Rydberg blockade on a 21-site patch of the Lieb lattice, at detuning Δ = 0.5

21 atoms sit on a square grid of spacing 1 (dots are empty):
  .  .  .  1  .  .
  .  2  .  3  .  .
  4  5  6  7  8  9
  . 10  . 11  . 12
 13 14 15 16 17 18
  . 19  . 20  .  .
  .  .  . 21  .  .
A radius of 1.6 blockades 40 pairs. No such pair may be doubly excited. In units of half the Rabi frequency, H = −Σ σˣᵢ − Δk on the allowed configurations, where k counts excited atoms and Δ = 0.5. Bound the lowest energy E₀.

Bounds, including those on Hψ/ψ, ⟨k⟩ and the cliques' levels, are rounded outwards (lower ones down, upper ones up). Widths come from the printed bounds.

Keeping the blockade only inside the cliques {1}, {2,4,5}, {3,6,7}, {8,9}, {10}, {11,15,16}, {12,17,18}, {13,14,19}, {20,21} enlarges the space, which can only lower the energy. Each clique is then a superatom whose drive grows as √size, with lowest level −(0.5 + √(0.25 + 4×3))/2 = −2, −(0.5 + √(0.25 + 4×2))/2 > −1.687 and −(0.5 + √(0.25 + 4×1))/2 > −1.281, so E₀ ≥ −5×2 − 2×1.687 − 2×1.281 = −15.936.

Off-diagonal elements are ≤ 0, so E₀ ≥ min Hψ/ψ for any ψ > 0 (Barta). The N(k) configurations with k excitations leave at most F(k) atoms free to be excited. Take ψ = 0.75ᵏ. Then Hψ/ψ (last column) is lowest for an excited set that leaves the most free:
k | N | such a set | its free atoms | F | −k/0.75 − 0.5k − 0.75F ≥
0 | 1 | {} | {1…21} | 21 | −15.75
1 | 21 | {1} | {2,4…21} | 19 | −16.09
2 | 170 | {1,21} | {2,4…19} | 17 | −16.42
3 | 688 | {1,9,18} | {2,4,5,6,7,10,11,13,14,15,16,19,20,21} | 14 | −16
4 | 1509 | {1,9,18,21} | {2,4,5,6,7,10,11,13,14,15,16,19} | 12 | −16.34
5 | 1816 | {1,7,9,18,21} | {2,4,5,10,13,14,15,16,19} | 9 | −15.92
6 | 1154 | {1,7,9,16,18,21} | {2,4,5,10,13,14,19} | 7 | −16.25
7 | 350 | {1,2,7,9,16,18,21} | {10,13,14,19} | 4 | −15.84
8 | 42 | {1,2,7,9,10,16,18,19} | {21} | 1 | −15.42
9 | 1 | {1,2,7,9,10,16,18,19,21} | {} | 0 | −16.5
So this ψ gives E₀ ≥ −16.50. From above, ψ = 0.7ᵏ weights the rows by N×0.49ᵏ ≈ 1, 10.3, 40.8, 80.9, 87.0, 51.3, 16.0, 2.37, 0.140, 0.00163. The unrounded weights give ⟨k⟩ ≥ 3.632, so E₀ ≤ −(0.5 + 2/0.7)⟨k⟩ ≤ −12.19.

Now let ψ be any function of k. Barta gives E₀ ≥ −16.08 if every ratio r(k) = ψ(k+1)/ψ(k) has F(k)r(k) ≤ 16.08 − 0.5k − k/r(k−1). Rounding each down:
  r(0) = 16.08/21 → 0.7657
  r(1) = (16.08 − 0.5 − 1/0.7657)/19 → 0.7512
  r(2) = (16.08 − 1 − 2/0.7512)/17 → 0.7304
  r(3) = (16.08 − 1.5 − 3/0.7304)/14 → 0.748
  r(4) = (16.08 − 2 − 4/0.748)/12 → 0.7277
  r(5) = (16.08 − 2.5 − 5/0.7277)/9 → 0.7454
  r(6) = (16.08 − 3 − 6/0.7454)/7 → 0.7186
  r(7) = (16.08 − 3.5 − 7/0.7186)/4 → 0.7097
  r(8) = (16.08 − 4 − 8/0.7097)/1 → 0.8076
and finally 16.08 − 4.5 − 9/0.8076 ≈ 0.44 ≥ 0. This is a tridiagonal eigenproblem with squared off-diagonals (k+1)F(k) = 21, 38, 51, 56, 60, 54, 49, 32, 9. Rayleigh's upper bound replaces F(k) by its mean (k+1)N(k+1)/N(k), giving 21, 2²×170/21 ≈ 32.4, 3²×688/170 ≈ 36.4, 4²×1509/688 ≈ 35.1, 5²×1816/1509 ≈ 30.1, 6²×1154/1816 ≈ 22.9, 7²×350/1154 ≈ 14.9, 8²×42/350 ≈ 7.68, 9²×1/42 ≈ 1.93.

Or each excited atom brings its own factor:
atoms | neighbours | factor | true occupation ≈
1, 21 | 1: {3} | 1.01 | 0.53
9, 18 | 9: {8,12} | 0.89 | 0.46
2, 19 | 2: {4,5,6} | 0.83 | 0.24
4, 13 | 4: {2,5,10} | 0.67 | 0.19
3, 20 | 3: {1,6,7,8} | 0.59 | 0.06
5, 14 | 5: {2,4,6,10} | 0.49 | 0.10
7, 16 | 7: {3,6,8,11} | 0.76 | 0.30
12 | 12: {8,9,17,18} | 0.36 | 0.04
8, 17 | 8: {3,7,9,11,12} | 0.67 | 0.06
6, 15 | 6: {2,3,5,7,10,11} | 0.67 | 0.08
10 | 10: {4,5,6,13,14,15} | 0.83 | 0.13
11 | 11: {6,7,8,15,16,17} | 0.59 | 0.06
Of the 5752 configurations, none is worse than the first of these three:
  {1,2,7,10,12,16,19,21} excited, none free: −4 − 2/1.01 − 3/0.83 − 2/0.76 − 1/0.36 ≥ −15.005
  {2,3,10,11,12,19,20} excited, none free: −3.5 − 3/0.83 − 3/0.59 − 1/0.36 ≥ −14.977
  {1,2,7,9,10,16,18,19,21} excited, none free: −4.5 − 2/1.01 − 3/0.83 − 2/0.76 − 2/0.89 ≥ −14.974
So E₀ ≥ −15.005, against −16.50 with one factor.

Barta's and Rayleigh's bounds, each optimized separately, with parameters counted after symmetry and widths relative to the 8.3295 that driving provably gains below −4.5:
  ψ(k), from the two tridiagonal eigenvalues (9 parameters): [−16.0788, −12.2325], 46%
  a factor per excited atom (12 parameters, 0.1 s): [−14.9467, −12.7540], 26%
  × a function of k (20 parameters, 0.1 s): [−14.2574, −12.7621], 18%
  × a factor per free atom (29 parameters, 0.5 s): [−13.1390, −12.8232], 3.8%
  × pair factors at distance 2 in the blockade graph (60 parameters, 2 s): [−13.0516, −12.8241], 2.7%
  eigenvector (all 5752 configurations): [−12.8296, −12.8295]

Eigenvectors also give E₀ ≥ −11.8235 at Δ = 0.25 and −13.9568 at 0.75. By concavity in Δ, the ground state's ⟨k⟩ lies between 4(12.8295 − 11.8235) = 4.024 and 4(13.9568 − 12.8295) = 4.5092.